When does the well (1 + r²)e^(−r) first bind in the s wave? Pointwise and averaged bounds

Take H = −∇² − g v(r) (ħ = 1, mass ½) in the continuum in three dimensions, with v(r) = (1 + r²)e^(−r). Bound states with ℓ = 0 appear at g = g₁, g₂, …. Write the radial function at zero energy as f/r, and bound g₁ by iterating from f₀ = 1 − e^(−r). Compare the start 1 − e^(−3r), and the case of v multiplied by e^(−r).

Bounds are rounded outwards (lower ones down, upper ones up), and Temple's parameter ρ is rounded down. Errors and gaps come from the printed numbers.

Let h = Gf be the bounded solution of −h″ = v f with h(0) = 0. G has a positive kernel and eigenvalues 1/gⱼ, so g₁ lies between the extremes of f/Gf for any positive f (Collatz–Wielandt). Put fₙ₊₁ = Gfₙ.

v f₀ = (1 + r²)e^(−r) − (1 + r²)e^(−2r)
f₁ = 51/8 − (7 + 4r + r²)e^(−r) + (5/8 + r/2 + r²/4)e^(−2r)
f₀/f₁ has its minimum 1/(51/8) = 8/51 ≈ 0.15686 at r = ∞, and has its maximum, from the slopes, 1/(9/4) = 4/9 ≈ 0.44444 at r = 0.
v f₁ = (51/8 + 51r²/8)e^(−r) − (7 + 4r + 8r² + 4r³ + r⁴)e^(−2r) + (5/8 + r/2 + 7r²/8 + r³/2 + r⁴/4)e^(−3r)
f₂ = 66605/1944 − (357/8 + 51r/2 + 51r²/8)e^(−r) + (85/8 + 25r/2 + 29r²/4 + 2r³ + r⁴/4)e^(−2r) − (509/1944 + 32r/81 + 23r²/72 + 7r³/54 + r⁴/36)e^(−3r)
f₁/f₂ has its minimum (51/8)/(66605/1944) = 12393/66605 ≈ 0.18607 at r = ∞, and has its maximum, from the slopes, (9/4)/(872/81) = 729/3488 ≈ 0.20900 at r = 0. Then f₃ and f₄ are found in the same way, but not written out.

G is symmetric, so aᵢ₊ⱼ = ∫₀^∞ v fᵢ fⱼ dr depends only on i + j, and each aₖ/aₖ₊₁ is a Rayleigh quotient above g₁.
a₀ = 1 + 2 − 1 − 1/2 + 1/3 + 2/27 = 103/54 ≈ 1.907407
a₁ = 394697/41472 ≈ 9.517192, a₀/a₁ = 79104/394697 ≈ 0.2004170
a₂ ≈ 49.164825, a₁/a₂ ≈ 0.1935773
a₃ ≈ 255.19956, a₂/a₃ ≈ 0.1926525
a₄ ≈ 1325.5860, a₃/a₄ ≈ 0.1925183

Temple's inequality needs a number ρ ≤ g₂. Here Tr G = ∫ r v dr = 7, so g₁ ≤ a₁/a₂ ≤ 0.1936 gives g₂ ≥ 1/(7 − 1/0.1936) ≥ 0.545. With ρ = 0.545, g₁ ≥ (ρaₖ₊₁ − aₖ)/(ρaₖ₊₂ − aₖ₊₁) if the numerator is positive, and k = 0 gives about 3.27946/17.2776. The row for fₙ gives the extremes of fₙ₋₁/fₙ, and then Temple's lower and Rayleigh's upper bound from the unrounded moments up to a₂ₙ, each pair with its relative gap.

iterate | least ratio | greatest | gap/g₁ | Temple | Rayleigh | gap/g₁
f₁ | 0.156 | 0.445 | 150% | 0.1898 | 0.1936 | 2.0%
f₂ | 0.1860 | 0.210 | 12% | 0.192445 | 0.192519 | 0.038%
f₃ | 0.1914 | 0.1945 | 1.6% | 0.1924936 | 0.19249533 | 0.00090%
f₄ | 0.19232 | 0.19278 | 0.24% | 0.192494771 | 0.192494810 | 0.000020%

A validated node count gives 0.1924947968 < g₁ < 0.1924947969, and g₂ ≈ 1.274. Measured from the middle of that interval, the last step divided the least ratio's error by 6.3 and Rayleigh's by 41. Knowing g₂ ≥ 1.27 would raise Temple's bound at f₂ to 0.19249432, and cut its error from 0.026% to 0.00025%.

Starting instead from f₀ = 1 − e^(−3r):
v f₀ = (1 + r²)e^(−r) − (1 + r²)e^(−4r)
f₁ = 885/128 − (7 + 4r + r²)e^(−r) + (11/128 + r/16 + r²/16)e^(−4r)
f₀/f₁ has its minimum 1/(885/128) = 128/885 ≈ 0.14463 at r = ∞, and has its maximum, from the slopes, 3/(87/32) = 32/29 ≈ 1.1034 at r = 0.
v f₁ = (885/128 + 885r²/128)e^(−r) − (7 + 4r + 8r² + 4r³ + r⁴)e^(−2r) + (11/128 + r/16 + 19r²/128 + r³/16 + r⁴/16)e^(−5r)
f₂ = 1889013/50000 − (6195/128 + 885r/32 + 885r²/128)e^(−r) + (85/8 + 25r/2 + 29r²/4 + 2r³ + r⁴/4)e^(−2r) − (2729/400000 + 1097r/100000 + 1003r²/80000 + 13r³/2000 + r⁴/400)e^(−5r)
f₁/f₂ has its minimum (885/128)/(1889013/50000) = 921875/5037368 ≈ 0.18301 at r = ∞, and has its maximum, from the slopes, (87/32)/(1201533/100000) = 90625/400511 ≈ 0.22627 at r = 0.
a₀ = 1 + 2 − 1/2 − 1/16 + 1/7 + 2/343 = 14193/5488 ≈ 2.586188
a₁ ≈ 11.792394, a₀/a₁ ≈ 0.2193098
a₂ ≈ 60.307109, a₁/a₂ ≈ 0.1955390
So a₁/a₂ gives g₁ ≤ 0.1956, an error of 1.6% instead of 0.57%, and f₁/f₂ lies between 0.1830 and 0.227, a gap of 23% instead of 12%.

For v multiplied by e^(−r), from f₀ = 1 − e^(−r):
v f₀ = (1 + r²)e^(−2r) − (1 + r²)e^(−3r)
f₁ = 95/216 − (5/8 + r/2 + r²/4)e^(−2r) + (5/27 + 4r/27 + r²/9)e^(−3r)
f₀/f₁ has an interior minimum just above 2.193 at r ≈ 2.1, and has its maximum, from the slopes, 1/(37/108) = 108/37 ≈ 2.9189 at r = 0.
v f₁ = (95/216 + 95r²/216)e^(−2r) − (5/8 + r/2 + 7r²/8 + r³/2 + r⁴/4)e^(−4r) + (5/27 + 4r/27 + 8r²/27 + 4r³/27 + r⁴/9)e^(−5r)
f₂ = 33740809/172800000 − (475/1728 + 95r/432 + 95r²/864)e^(−2r) + (193/2048 + 37r/256 + 35r²/256 + r³/16 + r⁴/64)e^(−4r) − (137/9375 + 1948r/84375 + 428r²/16875 + 44r³/3375 + r⁴/225)e^(−5r)
f₁/f₂ has an interior minimum just above 2.252 at r ≈ 3.9, and has its maximum, from the slopes, (37/108)/(6368479/43200000) = 14800000/6368479 ≈ 2.3239 at r = 0.
a₀ = 1/2 + 1/4 − 2/3 − 4/27 + 1/4 + 1/32 = 187/864 ≈ 0.2164352
a₁ ≈ 0.095202967, a₀/a₁ ≈ 2.273408
a₂ ≈ 0.041959827, a₁/a₂ ≈ 2.268908
a₃ ≈ 0.018498945, a₂/a₃ ≈ 2.268228
a₄ ≈ 0.0081560870, a₃/a₄ ≈ 2.268115
Tr G = 5/8 = 0.625 and g₁ ≤ a₁/a₂ ≤ 2.269 allow ρ = 5.42. Temple's quotient at f₂ is about 0.058304457/0.025707046, so the moments give 2.268034 ≤ g₁ ≤ 2.268116, while f₁/f₂ lies between 2.252 and 2.324. These gaps are 0.0036% and 3.2% of the node count's g₁ ≈ 2.2681.